Ground-state conditions on ⟨Z⟩ for the mixed-field Ising antiferromagnet on the trellis lattice with centred squares, J = (1, 1, 1, 1), g = 5, h = 2.5

Spins 1/2 with Pauli matrices X, Y, Z sit on the infinite trellis lattice with centred squares. Its 2D cell has three sites (A1, A2, B), and A1(1,0) is A1 shifted by (1,0) cells. Each cell's nine bonds form four symmetry classes:
class 1, J₁ = 1: A1–A1(1,0), A2–A2(1,0) (making chains)
class 2, J₂ = 1: A1–A2(0,−1), A1–A2(1,−1) (making chains)
class 3, J₃ = 1: A1–A2 (making dimers)
class 4, J₄ = 1: A1–B, A1–B(1,0), A2–B, A2–B(1,0) (spokes, making one-dimensional strands)
H = Σ J ZᵢZⱼ − h Σ Xᵢ − g Σ Zᵢ counts each bond once, with g = 5 and h = 2.5. Bound m(B), the mean of ⟨Z⟩ over the B sites, from both sides, for every periodic state that has the least energy per site, e.

Bounds and ranges are rounded outwards (lower ends down, upper ends up). Widths and percentages come from the printed numbers.

Let z₁, z₂, z₃, z₄ be the means of ⟨ZZ⟩ over each class, x(A), x(B) those of ⟨X⟩ over each letter's sites and m(A), m(B) those of ⟨Z⟩ over each letter's sites. Then e = (2/3)z₁ + (2/3)z₂ + (1/3)z₃ + (4/3)z₄ − (5/3)x(A) − (5/6)x(B) − (10/3)m(A) − (5/3)m(B). A ground state is stationary, ⟨[H, O]⟩ = 0 for any local O. It is also stable, ⟨P†[H, P]⟩ ≥ 0, as no local operator P can lower its energy (Bratteli–Kishimoto–Robinson). Both conditions are linear in the state, so they survive averaging over symmetries.

Call B site 0 and its neighbours A1, A2, A1(−1,0), A2(−1,0) sites 1 to 4. Then
  [H, Z₀]/2i = 2.5 Y₀
  [H, Y₀]/2i = 5X₀ − 2.5 Z₀ − X₀Z₁ − X₀Z₂ − X₀Z₃ − X₀Z₄
For P = aZ₀ + ibY₀, stability reads a²(2.5 x(B)) + 2ab(2.5) + b²(5m(B) + 2.5 x(B) − 4z₄) ≥ 0 for all real a and b. In particular a = ±b gives 5x(B) + 5m(B) − 4z₄ + 5 ≥ 0 and 5x(B) + 5m(B) − 4z₄ − 5 ≥ 0.
Stationarity of Y₀Z₁, with equivalent strings merged, is
  −x(B) + 5⟨X₀Z₁⟩ + 2.5 ⟨Y₀Y₁⟩ − 2.5 z₄ − ⟨X₀Z₁Z₂⟩ − ⟨X₀Z₁Z₃⟩ − ⟨X₀Z₁Z₄⟩ = 0.

Any state bounds e from above. These repeat a unit along the given cell vectors, perhaps with commuting or disjoint gates on top, so that interval arithmetic can evaluate them on the infinite lattice.
optimized unit | repeated by | e ≤
three unentangled spins | (1,0) (0,1) | −4.0047
three spins with 9 commuting gates exp(−iθSᶻSᶻ), one a bond, in local axes | (1,0) (0,1) | −4.1008
one 15-site cluster | (3,−1) (2,1) | −4.0755
one 15-site cluster joined by three 4-site gates | (4,1) (1,−1) | −4.1047

The matrix ⟨P†Q⟩ over any list of operators is positive semidefinite in every state. A ground state averaged over symmetries keeps its energy, so entries can be equated under translations and 4 point operations, and many vanish or coincide by spin symmetries and time reversal. Optimizing over the remaining entries, or moments, is a semidefinite program, whose dual certificate is verified in interval arithmetic. Lists are centred on A1 and B, with 1 included, and reach is the sum of an operator's sites' distances from the centre, in bonds. This positivity uses X, Y, Z to reach 1 (24+15); H's own bond strings to reach 2 (14+8); other Pauli strings on bonds to reach 1 (56+32). Stability uses X, Y, Z to reach 1 (24+15); bond strings to reach 1 (63+36). The equations come from those short products O of two listed operators whose commutator needs no new moment. Each row minimizes and maximizes m(B), and also e where no trial energy is assumed.
row | constraints | moments | equations | m(B) | width, of the possible 2 | e | seconds for m(B)
1 | positivity, and e at most the unentangled state's | 320 | 0 | 0.384 to 0.980 | 30% | ≥ −4.1466 | 0.5
2 | positivity, and e at most the best trial state's | 320 | 0 | 0.580 to 0.911 | 17% | ≥ −4.1466 | 0.4
3 | positivity and stationarity, with no trial state | 320 | 19 | −0.963 to 0.959 | 96% | −4.1455 to 8.2874 | 0.4
4 | row 3, and stability for P on one site | 320 | 19 | 0.728 to 0.804 | 3.8% | −4.1455 to −3.9980 | 0.5
5 | row 3, and stability for sums of one-site operators | 470 | 43 | 0.757 to 0.793 | 1.8% | −4.1355 to −4.0692 | 0.6
6 | row 5, with bond strings in those sums | 1334 | 162 | 0.765 to 0.785 | 1.0% | −4.1317 to −4.0987 | 5
7 | row 6 without stationarity | 1334 | 0 | 0.759 to 0.789 | 1.5% | −4.1354 to −4.0946 | 4
8 | row 6, and e at most the best trial state's | 1334 | 162 | 0.765 to 0.785 | 1.0% | ≥ −4.1317 | 6
9 | row 8 with longer lists | 3175 | 185 | 0.770 to 0.780 | 0.50% | ≥ −4.1194 | 43

Row 9 takes X, Y, Z to reach 2 (69+51); H's own bond strings to reach 4 (52+38); other Pauli strings on bonds to reach 2 (112+64) for positivity. The trial energy alone (row 2) leaves a window of 0.331, stability and stationarity alone (row 6) leave 0.02, and together (row 8) they leave 0.02. With no wavefunction at all, the conditions prove e ≤ −4.0987, which beats the unentangled state but not the best one.

The rows' certificates aren't printed. Row 9 gives the best lower bound on e, and a trial state the best upper one. So −4.1194 ≤ e ≤ −4.1047, which is 0.1000 to 0.1147 below the unentangled state's −4.0047. Diagonalizing 12 sites with periods (3,−1) (1,1) gives an uncertified −4.1070.
The result is 0.770 ≤ m(B) ≤ 0.780, from row 9. The unentangled state has 0.792, which is ruled out, and the best trial state has 0.777. Row 8 also bounds other symmetry-averaged means:
mean | proved range
z₁ | −0.029 to 0.094
z₂ | 0.015 to 0.101
z₃ | −0.046 to 0.101
ZZ on A1–B(1,−1) (2 steps apart) | 0.275 to 0.363
ZZ on A1–A2(1,0) (2 steps apart) | 0.115 to 0.319

At other fields, row 6 needs no trial state to give:
h | m(B) | e | width of e's range, relative to its lower end
1 | 0.916 to 0.964 | −3.1413 to −2.9867 | 4.9%
1.5 | 0.868 to 0.914 | −3.4239 to −3.3365 | 2.6%
2 | 0.816 to 0.848 | −3.7606 to −3.7086 | 1.4%
3 | 0.716 to 0.729 | −4.5254 to −4.5030 | 0.49%
3.5 | 0.671 to 0.680 | −4.9349 to −4.9188 | 0.33%
4.5 | 0.594 to 0.599 | −5.7867 to −5.7774 | 0.16%